Bounds on the magnetization curve of the mixed-spin (1/2, 1) Heisenberg antiferromagnet on the two-sublattice square-hexagon-dodecagon lattice, J = (3/4, 1, 1)

Spins 1/2 (A sites) and 1 (B sites) sit on the infinite square-hexagon-dodecagon lattice (4.6.12). Its 2D cell has twelve sites (A1 to A6, B1 to B6), and B5(0,1) is B5 shifted by (0,1) cells. Each cell's 18 bonds form three symmetry classes:
class 1, J₁ = 3/4: A1–B2, A2–B1, A3–B3, A4–B4, A5–B6, A6–B5 (making dimers)
class 2, J₂ = 1: A1–B1, A2–B2, A3–B5, A4–B6, A5–B4, A6–B3 (making dimers)
class 3, J₃ = 1: A1–B3, A2–B5(0,1), A3–B4, A4–B2, A5–B1(1,−1), A6–B6(−1,0) (making dimers)
H = Σ J Sᵢ·Sⱼ − h Σ Sᶻᵢ counts each bond once, with ħ = 1. Bound the ground-state energy per site e at every h ≥ 0, and the field h* at which all spins become polarized.

Decimal bounds and ranges are rounded outwards (lower ends down, upper ends up). Gaps and the trial energy's size come from the rounded bounds.

Let c₁, c₂, c₃ be the mean of ⟨S·S⟩ over each class, and m that of ⟨Sᶻ⟩, which by site letter is m = (1/2)m(A) + (1/2)m(B). Then e = (3/8)c₁ + (1/2)c₂ + (1/2)c₃ − hm. A piece with total spin T has Tᶻ ≤ T, so any rising line under its levels, plotted against T, is an operator inequality in Tᶻ. Averaged over the piece's symmetry copies, it holds for these means in any state. S₁, S₂, … are a piece's spins as listed, and a sum of spins shares its letter with its quantum number.

The bond A1–B2 has levels −1, 1/2 at T = 1/2, 3/2, so c₁ ≥ max[−1, (3/2)m(A) + (3/2)m(B) − 7/4].
The bond A1–B1 likewise gives c₂ ≥ max[−1, (3/2)m(A) + (3/2)m(B) − 7/4].
The bond A1–B3 likewise gives c₃ ≥ max[−1, (3/2)m(A) + (3/2)m(B) − 7/4].
(a) On the three-arm star {A1, B1, B2, B3}, K = S₂+S₃+S₄ and T = S₁+K give S₁·K = (1/2)T(T+1) − (1/2)K(K+1) − 3/8. Its lowest level for each T is −1, −3/2, −2, 3/2 at T = 1/2, 3/2, 5/2, 7/2, and Tᶻ averages to m(A) + 3m(B). So
  c₁ + c₂ + c₃ ≥ max[−2, (7/2)m(A) + (21/2)m(B) − 43/4].
(b) On the square {A1, A2, B1, B2} (opposite corners first), K = S₁+S₂, L = S₃+S₄ and T = K+L give K·L = (1/2)T(T+1) − (1/2)L(L+1) − (1/2)K(K+1). Its lowest level for each T is −2, −3, −1, 2 at T = 0, 1, 2, 3, and Tᶻ averages to 2m(A) + 2m(B). So
  2c₁ + 2c₂ ≥ max[−3, 4m(A) + 4m(B) − 5, 6m(A) + 6m(B) − 7].
(c) On the two-arm star {A1, B1, B3}, K = S₂+S₃ and T = S₁+K give S₁·K = (1/2)T(T+1) − (1/2)K(K+1) − 3/8. Its lowest level for each T is −1, −3/2, 1 at T = 1/2, 3/2, 5/2, and Tᶻ averages to m(A) + 2m(B). So
  c₂ + c₃ ≥ max[−3/2, (5/2)m(A) + 5m(B) − 21/4].

Minimizing e under these, with c₁ ≤ 1/2, c₂ ≤ 1/2, c₃ ≤ 1/2, |m(A)| ≤ 1/2 and |m(B)| ≤ 1, gives a broken line:
h | optimal c₁, c₂, c₃ | optimal m(A), m(B) | e ≥
0 to 21/8 | −1/2, −5/7, −11/14 | −3/14, 6/7 | −15/16 − (9/28)h
21/8 to 27/8 | −5/12, −3/4, −3/4 | −1/6, 5/6 | −29/32 − (1/3)h
27/8 to 33/8 | −1/4, −1/4, −1/4 | 1/10, 9/10 | −11/32 − (1/2)h
above 33/8 | 1/2, 1/2, 1/2 | 1/2, 1 | 11/16 − (3/4)h
As e is concave in h, and its slope is at least −3/4, only the corners need proof, each by a positive combination of the inequalities:
  h = 0: e = (3/8)(c₁ + c₂ + c₃) + (1/8)(c₂ + c₃) ≥ −3/4 − 3/16 = −15/16
  h = 21/8: e = (3/16)(2c₃ − 3m(A) − 3m(B)) + (3/8)(c₁ + c₂ − 2m(A) − 2m(B)) + (1/8)(c₂ + c₃) ≥ −21/32 − 15/16 − 3/16 = −57/32
  h = 27/8: e = (1/16)(2c₂ − 3m(A) − 3m(B)) + (1/4)(2c₃ − 3m(A) − 3m(B)) + (3/8)(c₁ + c₂ − 2m(A) − 2m(B)) ≥ −7/32 − 7/8 − 15/16 = −65/32
  h = 33/8: e = (3/16)(2c₁ − 3m(A) − 3m(B)) + (1/4)(2c₂ − 3m(A) − 3m(B)) + (1/4)(2c₃ − 3m(A) − 3m(B)) ≥ −21/32 − 7/8 − 7/8 = −77/32

Trial states give upper bounds. In the cone state the spins have azimuth 0° at A1, 0° at A2, 0° at A3, 0° at A4, 0° at A5, 0° at A6, 180° at B1, 180° at B2, 180° at B3, 180° at B4, 180° at B5, 180° at B6 in every cell, and one polar angle θ. So e ≤ −(11/16) sin²θ + (11/16) cos²θ − (3/4)h cos θ, which is least at cos θ = (3/11)h, up to 1.
State 1 has all spins up: c₁ = 1/2, c₂ = 1/2, c₃ = 1/2 and m = 3/4, so e ≤ 11/16 − (3/4)h.

The pieces are added one at a time below. Gaps are relative to 0.687, the size of the trial energy at h = 0. The last column is what the inequalities allow once e is at most the trial energy, before that is rounded.
h | e ≥ from bonds | with (a) | with (b) | with (c) | e ≤ | gap | m over its saturated value
0 | −1.375 | −1.000 | −1.000 | −0.938 | −0.687 (cone) | 37% | ≤ 0.54
1 | −1.625 | −1.278 | −1.268 | −1.259 | −0.789 (cone) | 68% | ≤ 0.69
2 | −1.875 | −1.639 | −1.590 | −1.581 | −1.096 (cone) | 71% | 0.10 to 0.83
3 | −2.125 | −2.000 | −1.911 | −1.907 | −1.607 (cone) | 44% | 0.29 to 0.95
4 | −2.375 | −2.362 | −2.344 | −2.344 | −2.312 (state 1) | 4.7% | 0.60 to 1.00

Above h = 33/8 the lower bound equals the polarized state's energy, so h* ≤ 33/8 = 4.125. The cone is lower than that state up to h = 11/3. Small tilts εu, with u = 2, 2, 2, 2, 2, 2, −1, −1, −1, −1, −1, −1 on A1, A2, A3, A4, A5, A6, B1, B2, B3, B4, B5, B6, do better. As Σ(uᵢ − uⱼ)² is 54, 54 and 54 by class, they change a cell's energy by ε²/2 times hΣSᵢuᵢ² − ΣJSᵢSⱼ(uᵢ − uⱼ)² = 18h − 297/4, which is negative for h < 33/8. So h* = 33/8 exactly.